Adsorbed layer on the checkerboard lattice, with V₁, V₂ and W

The infinite checkerboard lattice consists of the integer points (x, y) with x + y odd, with metric R² = x² + y². Only symmetries that also keep the grid of points with x and y both even count. Each site has an occupation n = 0 or 1, and H = Σ V nᵢnⱼ + Σ W nᵢnⱼnₖ, counting each pair once, with couplings labelled by symmetry class. The particles model adatoms on the bridge sites of an fcc(100) face, ignoring any lower symmetry of the substrate. W acts on every image of the right triangle (−1,0), (1,0), (0,1) (2 per site).

class | R² | example | pairs per site
1 | 2 | (1,0) to (0,1) | 2
2 | 4 | (−1,0) to (1,0) | 1

Bound the least energy per site E₀ at each coverage θ from 0 to 1, for (V₁, V₂, W) = (6, 3, 2), (6, 1, −1), (−12, 6, 7), (3, −1, 1) and (8, −3, −1).

With spatial averages θ = ⟨n⟩, P = ⟨nᵢnⱼ⟩ and T = ⟨nᵢnⱼnₖ⟩, the energy per site is E = 2V₁P₁ + V₂P₂ + 2WT. An inequality that holds in every state of a small cluster can be averaged over all the cluster's symmetry images. That makes it a linear constraint on these moments in any configuration, periodic or not. Below, a, b, c, … are the values on a cluster's sites, in order, and brackets give the classes of their pairs. Coexisting domains of two structures attain the chord between their points (θ, E). Kanamori's method proves a chord to be E₀ by writing E minus the chord as a sum of nonnegative terms.

For (6, 3, 2), E = 12P₁ + 3P₂ + 4T. A search of periodic cells suggests these structures, with moments (θ, P₁, P₂, T):
I: the empty lattice; (0, 0, 0, 0); E = 0
II: particles only at (0,1), with periods (2,2), (2,−2) (4-site √2×√2 cell); (1/4, 0, 0, 0); E = 0
III: particles only where x ≡ 1 mod 2 (2-site cell); (1/2, 0, 1/2, 0); E = 3/2
IV: vacancies only at (1,0), with periods (2,2), (2,−2) (4-site √2×√2 cell); (3/4, 1/2, 1/2, 1/4); E = 17/2
V: the full lattice; (1, 1, 1, 1); E = 19

Chord I–II is exact, as E = 12P₁ + 3P₂ + 4T ≥ 0.
On the square a (0,−1), b (−1,0), c (1,0), d (0,1) [ab, ac, bd, cd in class 1; ad, bc in 2], the integer N = a+b+c+d has ⟨N⟩ = 4θ and ⟨N²⟩ = 4θ + 8P₁ + 4P₂, so (N−1)(N−2) ≥ 0 gives L₁ = 1 − 4θ + 4P₁ + 2P₂ ≥ 0.
Chord II–III is exact, as E − (6θ − 3/2) = (3/2)L₁ + 6P₁ + 4T ≥ 0.
On (1,0), (0,1) [in class 1], L₂ = ⟨(1−a)(1−b)⟩ = 1 − 2θ + P₁ ≥ 0.
On the right triangle a (−1,0), b (1,0), c (0,1) [ac, bc in 1; ab in 2; abc in T], ⟨a(1−b)(1−c) + b(1−a)(1−c)⟩ = 2θ − 2P₁ − 2P₂ + 2T, so L₃ = θ − P₁ − P₂ + T ≥ 0.
On the sites of L₁, N = a+b+c+d has ⟨N⟩ = 4θ and ⟨N²⟩ = 4θ + 8P₁ + 4P₂, so (N−2)(N−3) ≥ 0 gives L₄ = 3 − 8θ + 4P₁ + 2P₂ ≥ 0.
Chord III–IV is exact, as E − (28θ − 25/2) = 2L₂ + 4L₃ + (7/2)L₄ ≥ 0.
On (−1,0), (1,0) [in class 2], L₅ = ⟨(1−a)(1−b)⟩ = 1 − 2θ + P₂ ≥ 0.
Chord IV–V is exact, as E − (42θ − 23) = 16L₂ + 4L₃ + 7L₅ ≥ 0.

So at chemical potential μ the ground state has θ = 1/4 for 0 < μ < 6, θ = 1/2 for 6 < μ < 28 and θ = 3/4 for 28 < μ < 42. A linear program at fixed θ also bounds E₀, starting from the range that the one-site moment leaves each term alone (Fréchet's inequalities). The table gives its bound at the θ of II, III and IV as larger clusters are admitted, and the worst gap there, relative to the 11/4 by which III beats a random arrangement with the same θ, which has E = 17/4.

θ | 1/4 | 1/2 | 3/4 | gap
each term alone (Fréchet) | 0 | 0 | 17/2 | 55%
plus L on ≤ 3 sites | 0 | 0 | 17/2 | 55%
plus L on ≤ 4 sites | 0 | 3/2 | 17/2 | 0

For (6, 1, −1), E = 12P₁ + P₂ − 2T. The candidates are:
I: θ = 0, E = 0
II: θ = 1/4, E = 0
III: θ = 1/2, E = 1/2
V: θ = 1, E = 11

On (−1,0), (1,0), (0,1) [ac, bc in class 1; abc in T], ⟨ac(1−b) + bc(1−a)⟩ = 2P₁ − 2T, so L₆ = P₁ − T ≥ 0.
Chord I–II is exact, as E = 2L₆ + 10P₁ + P₂ ≥ 0.
Chord II–III is exact, as E − (2θ − 1/2) = (1/2)L₁ + 2L₆ + 8P₁ ≥ 0.
On the sites of L₃, L₇ = ⟨(1−a)(1−b)(1−c)⟩ = 1 − 3θ + 2P₁ + P₂ − T ≥ 0.
Chord III–V is exact, as E − (21θ − 10) = 9L₂ + L₆ + L₇ ≥ 0.
So θ = 1/4 for 0 < μ < 2 and θ = 1/2 for 2 < μ < 21.

For (−12, 6, 7), E = −24P₁ + 6P₂ + 14T. The candidates are:
I: θ = 0, E = 0
VI: particles only where x + y ≡ 1 mod 4 (4-site √2×√2 cell); (1/2, 1/4, 0, 0); E = −6
IV: θ = 3/4, E = −11/2
V: θ = 1, E = −4

On the sites of L₆, L₈ = ⟨c(1−a)(1−b)⟩ = θ − 2P₁ + T ≥ 0.
Chord I–VI is exact, as E + 12θ = 12L₈ + 6P₂ + 2T ≥ 0.
Chord VI–IV is exact, as E − (2θ − 7) = L₄ + 4L₅ + 14L₈ ≥ 0.
Chord IV–V is exact, as E − (6θ − 10) = 4L₂ + 6L₅ + 14L₈ ≥ 0.
So θ = 1/2 for −12 < μ < 2 and θ = 3/4 for 2 < μ < 6. At θ = 1/2 the linear program's bound, with Fréchet's inequalities always kept, drops from −6 to −12 without L₈. No other single L matters there.

For (3, −1, 1), E = 6P₁ − P₂ + 2T. The candidates are:
I: θ = 0, E = 0
III: θ = 1/2, E = −1/2
IV: θ = 3/4, E = 3
V: θ = 1, E = 7

Chord I–III is exact, as E + θ = L₃ + 7P₁ + T ≥ 0.
Chord III–IV is exact, as E − (14θ − 15/2) = 6L₂ + 2L₃ + (1/2)L₄ ≥ 0.
Chord IV–V is exact, as E − (16θ − 9) = 8L₂ + 2L₃ + L₅ ≥ 0.
So θ = 1/2 for −1 < μ < 14 and θ = 3/4 for 14 < μ < 16.

For (8, −3, −1), E = 16P₁ − 3P₂ − 2T. The candidates are:
I: θ = 0, E = 0
III: θ = 1/2, E = −3/2
V: θ = 1, E = 11

Chord I–III is exact, as E + 3θ = 3L₃ + 5L₆ + 14P₁ ≥ 0.
Chord III–V is exact, as E − (25θ − 14) = 14L₂ + 3L₃ + 5L₆ ≥ 0.
So θ = 1/2 for −3 < μ < 25.

The searches whose results were kept took 0.4 s.